Temple's bound by hand for the lowest ³Pᵉ level of the two-electron ion with Z = 2.5

Two electrons move in continuous space around a fixed nucleus of charge 2.5. In atomic units,
H = p₁²/2 + p₂²/2 − 2.5/r₁ − 2.5/r₂ + 1/r₁₂.
The ³Pᵉ sector has L = 1, even parity and antisymmetry in the positions of 1 and 2. It has no s orbitals, so its continuum starts at E∞ = −0.78125, the 2p energy of the one-electron ion. Enclose its lowest level E₁ with a single exponential, relative to the binding energy B = E∞ − E₁.

Bounds are rounded outwards (lower ones down, upper ones up). Gaps and the final percentages come from the printed numbers.

The next level. Removing the positive term 1/r₁₂ lowers the first levels to −1.5625 (2p²), −1.12847… (2p3p), −0.97656… (2p4p) and −0.90625 (2p5p). On 2p², 2p3p and 2p4p, r₁₂ has the matrix D ≈ [2.8875, −0.77622, −0.30077; −0.77622, 5.3867, −1.4219; −0.30077, −1.4219, 9.4518], and by Cauchy–Schwarz 1/r₁₂ is at least the operator that is D⁻¹ on them and 0 elsewhere (Bazley's projection). Adding D⁻¹ to their energies gives [−1.19853, 0.05780, 0.02028; 0.05780, −0.92597, 0.03230; 0.02028, 0.03230, −0.86526], with eigenvalues −1.2108, −0.9329 and −0.8461. 2p5p and the higher states stay put, so, rounding down, E₂ ≥ −0.933. With no level in between, (H − E₁)(H + 0.933) ≥ 0, which is Temple's E₁ ≥ ⟨H⟩ − σ²/(−0.933 − ⟨H⟩) for a state with ⟨H⟩ < −0.933 and variance σ².

An uncorrelated function. Take φ = A exp(−1.1r₁ − 1.1r₂), with wⱼ = xⱼ + iyⱼ, A = w₁z₂ − z₁w₂ and θᵢ the angle at particle i:
Hφ/φ = −1.21 − 0.3/r₁ − 0.3/r₂ + 1/r₁₂.
Here ⟨1/r₁⟩ = ⟨1/r₂⟩ = 0.55 and ⟨1/r₁₂⟩ = 231/640, so ⟨H⟩ ≈ −1.2100000 − 0.1650000 − 0.1650000 + 0.3609375 = −1.1790625, which rounds up to −1.17906. Also ⟨1/r₁₂²⟩ = 121/750, ⟨1/r₁²⟩ = 121/300 and ⟨1/(r₁r₁₂)⟩ = 847/3840, and likewise for r₂. The covariances of 1/r₁, 1/r₂ and 1/r₁₂ are
[0.10083, 0, 0.022057; 0, 0.10083, 0.022057; 0.022057, 0.022057, 0.031057].
Weighted by the coefficients in Hφ/φ, the diagonal gives 0.009075 + 0.009075 + 0.031057 and the cross terms −0.026468, so σ² ≈ 0.02274. Subtracting 0.02274/0.24606 gives −1.2715 ≤ E₁ ≤ −1.17906.

A correlated function. Take φ = A exp(−1.2r₁ − 1.2r₂ + 0.14r₁₂):
Hφ/φ = −1.4596 − 0.1/r₁ − 0.1/r₂ + 0.44/r₁₂ + 0.168 cos θ₁ + 0.168 cos θ₂.
Here ⟨1/r₁⟩ = ⟨1/r₂⟩ ≈ 0.551847, ⟨1/r₁₂⟩ ≈ 0.342741 and ⟨cos θ₁⟩ = ⟨cos θ₂⟩ ≈ 0.687901, so ⟨H⟩ ≈ −1.4596000 − 0.0551847 − 0.0551847 + 0.1508060 + 0.1155674 + 0.1155674 = −1.1880286, which rounds up to −1.188028. The covariances of 1/r₁, 1/r₂, 1/r₁₂, cos θ₁ and cos θ₂ are
[0.1059, −0.002588, 0.02218, −0.04724, 0.03697; −0.002588, 0.1059, 0.02218, 0.03697, −0.04724; 0.02218, 0.02218, 0.02713, −0.01503, −0.01503; −0.04724, 0.03697, −0.01503, 0.09284, −0.02506; 0.03697, −0.04724, −0.01503, −0.02506, 0.09284].
Weighted by the coefficients in Hφ/φ, the diagonal gives 0.001059 + 0.001059 + 0.005252 + 0.002620 + 0.002620 and the cross terms −0.009124, so σ² ≈ 0.003486. Subtracting 0.003486/0.255028 gives −1.20170 ≤ E₁ ≤ −1.188028.

For scale, a separate calculation with 104 Hylleraas terms gives −1.191087105 ≤ E₁ ≤ −1.191087089, whose upper end gives B ≈ 0.410. These are several choices of exp(−αr₁ − βr₂ + γr₁₂), some tuned on a coarse grid:
choice | α, β, γ | E₁ ≤ | σ² | E₁ ≥ | gap/B
hydrogenic | 1.25, 1.25, 0 | −1.15234 | 0.0401 | −1.336 | 0.45
tuned for ⟨H⟩ at γ = 0 | 1.1, 1.1, 0 | −1.17906 | 0.02274 | −1.2715 | 0.23
tuned for Temple at γ = 0 | 1.1, 1.1, 0 | −1.17906 | 0.02274 | −1.2715 | 0.23
tuned for ⟨H⟩ | 1.15, 1.15, 0.1 | −1.188109 | 0.0058552 | −1.21107 | 0.056
tuned for Temple | 1.2, 1.2, 0.14 | −1.188028 | 0.003486 | −1.20170 | 0.033
exact cusps | 1.25, 1.25, 0.25 | −1.1801405 | 0.01232233 | −1.2301 | 0.12

One more term, ψ = (1 + t f) A exp(−1.2r₁ − 1.2r₂ + 0.14r₁₂), with t chosen for the lower bound:
f | t | E₁ ≤ | σ² | E₁ ≥ | gap/B
r₁₂² | −0.0039 | −1.187088 | 0.00335 | −1.20028 | 0.032
r₁r₂ cos θ₃ | 0.011 | −1.18875 | 0.00276 | −1.19955 | 0.026
(r₁ − r₂)² | 0.012 | −1.18962 | 0.001936 | −1.19717 | 0.018
(r₁ + r₂) | −0.017 | −1.187049 | 0.003536 | −1.20097 | 0.034
r₁r₂ | −0.011 | −1.18695 | 0.003174 | −1.19945 | 0.030
The table leaves out f = r₁₂ and (r₁² + r₂²), each of which removes under 3% of the lower bound's error. For f = (r₁ − r₂)², in Lehmann's form, E₁ ≥ −0.933 + ‖(H + 0.933)ψ‖²/⟨ψ|H + 0.933|ψ⟩ ≈ −0.933 − (0.068525 + 0.16342t + 7.8333t²)/(0.25503 + 1.3733t − 2.8889t²), which at t = 0.012 is at least −1.19717.

Measured from −1.191087089, that function's upper bound is 0.36% of B higher and its lower bound 1.5% lower, against 91% without repulsion. Bazley's small matrix itself gives E₁ ≥ −1.211, which is 4.9% lower.